Young-diagram inequalities for an SU(3) strip with two sites, two triangles and four squares per cell

For each n ∈ ℤ, the sites aₙ and bₙ have three states (colours), P swaps two sites, and

H = Σₙ [3 [P(aₙ, bₙ) + P(aₙ, aₙ₊₁) + P(bₙ, bₙ₊₁)] + 4 [P(aₙ, bₙ₊₁) + P(bₙ, aₙ₊₂)]].

Bound the ground-state energy per cell, e, in exact rationals.

Bounds and percentage ranges are rounded outwards (lower ends down, upper ends up), but values after ≈ are rounded to the nearest. The gap and percentages come from the printed bounds.

Averaged over n, let x = ⟨P(aₙ, bₙ)⟩, y = ⟨P(aₙ, aₙ₊₁) + P(bₙ, bₙ₊₁)⟩/2, z = ⟨P(aₙ, bₙ₊₁)⟩ and u = ⟨P(bₙ, aₙ₊₂)⟩, so that e = 3x + 6y + 4z + 4u. A block here is two groups of sites, with one coupling inside each and one between them. The sum P(A) of all swaps in a group equals Σ(column − row) over the boxes of its Young diagram, which has at most three rows and is written by row lengths. The swaps across are P(A; B) = P(A ∪ B) − P(A) − P(B), and α⊗β → γ gives the diagrams of A, B and A ∪ B. A block's lowest level, averaged over its images under the lattice's symmetries, is a linear inequality on the means, and a linear program combines these.

Single bonds give x ≥ −1, y ≥ −1, z ≥ −1 and u ≥ −1, so e ≥ −3 − 6 − 4 − 4 = −17. Such blocks of three gain nothing in x, y, z and u alone.

Blocks of four sites:
- P(a₁, b₂; b₁, a₂) is least for [11]⊗[2] → [211], at −2 + 1 − 1 = −2, tied with [2]⊗[11] → [211] and [2]⊗[2] → [22], so x + y ≥ −1 (the last optimum had −2).
- P(a₁, a₂, a₄; b₂) is least for [21]⊗[1] → [211], at −2 − 0 = −2, so x + z + u ≥ −2 (was −3).
- P(a₁, b₃; a₂, b₂) is least for [11]⊗[2] → [211], at −2 + 1 − 1 = −2, tied with [2]⊗[11] → [211] and [2]⊗[2] → [22], so y + z ≥ −1 (was −2).
- P(b₁, a₄; b₂, a₃) is least for [11]⊗[2] → [211], at −2 + 1 − 1 = −2, tied with [2]⊗[11] → [211] and [2]⊗[2] → [22], so y + u ≥ −1 (was −2).
Then e = (4/3)(x + y) + (5/3)(x + z + u) + (7/3)(y + z) + (7/3)(y + u) ≥ −4/3 − 10/3 − 7/3 − 7/3 = −28/3 ≈ −9.3333. An optimal point is x = −2/3, y = −1/3, z = −2/3, u = −2/3.

Blocks of five sites:
- P(a₁, b₁, a₂, a₄; b₂) is least for [22]⊗[1] → [221], at −2 − 0 = −2, tied with [31]⊗[1] → [311], so x + y + z + u ≥ −2 (was −7/3).
Then e = (1/2)(x + y) + (5/2)(x + y + z + u) + (3/2)(y + z) + (3/2)(y + u) ≥ −1/2 − 5 − 3/2 − 3/2 = −17/2 = −8.5. An optimal point is x = −1/2, y = −1/2, z = −1/2, u = −1/2.

Blocks of six sites:
- P(a₁, b₁, a₂, b₃, a₄; b₂) is least for [32]⊗[1] → [321], at 0 − 2 = −2, tied with [41]⊗[1] → [411], so x + 2y + z + u ≥ −2 (was −5/2).
Then e = 2(x + y + z + u) + (x + 2y + z + u) + (y + z) + (y + u) ≥ −4 − 2 − 1 − 1 = −8. An optimal point is x = 0, y = 0, z = −1, u = −1.

Bring in the uncoupled p = ⟨P(bₙ, aₙ₊₁)⟩, q = ⟨P(aₙ, aₙ₊₂) + P(bₙ, bₙ₊₂)⟩/2, r = ⟨P(bₙ, aₙ₊₃)⟩ and t = ⟨P(aₙ, aₙ₊₃) + P(bₙ, bₙ₊₃)⟩/2, which must cancel in the end:
- 3P(b₁, a₂, a₄; a₁, b₂) + P(b₁, a₂, a₄) + 3P(a₁, b₂) is least for [21]⊗[11] → [221], at 3(−2 − 0 + 1) + 0 + 3×(−1) = −6, tied with [21]⊗[2] → [221] and [3]⊗[11] → [311], so 6x + 6y + 3z + 3u + p + q + r + 3t ≥ −6.
- 3P(a₁, b₁, a₄; b₂) − P(a₁, b₁, a₄) is least for [21]⊗[1] → [211], at 3(−2 − 0) − 0 = −6, tied with [3]⊗[1] → [31], so −x + 3y + 3z + 3u − r − t ≥ −6.
- 2P(a₁, a₄; b₂) − P(a₁, a₄) is least for [11]⊗[1] → [111], at 2(−3 + 1) − (−1) = −3, tied with [2]⊗[1] → [21], so 2z + 2u − t ≥ −3.
- −2P(a₁, b₂; a₃) + P(a₁, b₂) is least for [11]⊗[1] → [21], at −2(0 + 1) + (−1) = −3, tied with [2]⊗[1] → [3], so z − 2p − 2q ≥ −3.
Then e = (49/23)(x + 2y + z + u) + (4/23)(6x + 6y + 3z + 3u + p + q + r + 3t) + (4/23)(−x + 3y + 3z + 3u − r − t) + (1/23)(y + z) + (3/23)(y + u) + (8/23)(2z + 2u − t) + (2/23)(z − 2p − 2q) ≥ −98/23 − 24/23 − 24/23 − 1/23 − 3/23 − 24/23 − 6/23 = −180/23 ≈ −7.8261. An optimal point is x = 0, y = −2/23, z = −21/23, u = −21/23, p = 7/23, q = 17/23, r = 21/23, t = −15/23.

All two-group blocks of up to six among seven consecutive sites (ordered a₁, b₁, a₂, …), with 9 unknowns, give e ≥ −445/57 ≈ −7.8070 from 9 inequalities, a separate certificate that is not printed. The uncoupled p, q, r and t were picked with hindsight, by trying subsets of the means in this program's certificate.

From above, take products of antisymmetrized blocks. A swap is −1 inside one, and between blocks its mean is the chance of equal colours. Periods of 1, 2, 3 and 4 cells were searched.
- Single sites, repeated every three cells: give colour 1 to a₁, b₃, colour 2 to b₁, a₂ and colour 3 to b₂, a₃. Then x = 0, y = 0, z = 0 and u = 0, so e ≤ 0.
- Pairs, repeated every two cells: antisymmetrize a₁b₂ in colours {1, 2} and a₂b₃ in colours {1, 3}. Then x = 1/4, y = 1/4, z = −1 and u = 1/4, so e ≤ −3/4 = −0.75.
- Up to three sites, repeated every three cells: antisymmetrize a₁b₁b₂ in a singlet and a₂a₃b₃ in a singlet. Then x = (−2×1 + 1/3)/3 = −5/9, y = (4×1/3 − 2×1)/6 = −1/9, z = (−2×1 + 1/3)/3 = −5/9 and u = 1/3, so e ≤ −29/9 ≈ −3.2222.

Numerically, weighted clusters of 9 sites certify e ≥ −6.432 (1 s), and a matrix-product state of bond dimension 32 certifies e ≤ −5.040 (2 s). The gap between the rational bounds −445/57 (from all two-group blocks) and −29/9 is 4.585, about 43% of the best upper bound's depth below the infinite-temperature energy of 17/3. By the numerical bounds, the rational lower bound's own error is 29 to 61% of that gap.

The matrix-product state has x = −0.5629, y = −0.2062, z = −0.3674, u = −0.1612, p = 0.8491, q = 0.1781, r = 0.3033 and t = 0.5475 (uncertified). Its excess over −180/23, which includes its own error, is the sum of each inequality's slack times its multiplier:

inequality | slack | multiplier | product
x + 2y + z + u ≥ −2 | 0.4961 | 49/23 | 1.0569
6x + 6y + 3z + 3u + p + q + r + 3t ≥ −6 | 2.7726 | 4/23 | 0.4822
−x + 3y + 3z + 3u − r − t ≥ −6 | 3.5077 | 4/23 | 0.6100
y + z ≥ −1 | 0.4264 | 1/23 | 0.0185
y + u ≥ −1 | 0.6326 | 3/23 | 0.0825
2z + 2u − t ≥ −3 | 1.3953 | 8/23 | 0.4853
z − 2p − 2q ≥ −3 | 0.5782 | 2/23 | 0.0503

These products, from the rounded means, add up to 2.7857.

With coupling J on the z and u bonds, e = 3x + 6y + Jz + Ju. Leaving out the uncoupled pairs, the inequalities above give:

J | optimal x, y, z, u | e ≥
0 to 3 | 0, −1, 0, 0 | −6
3 to 12 | 0, 0, −1, −1 | −2J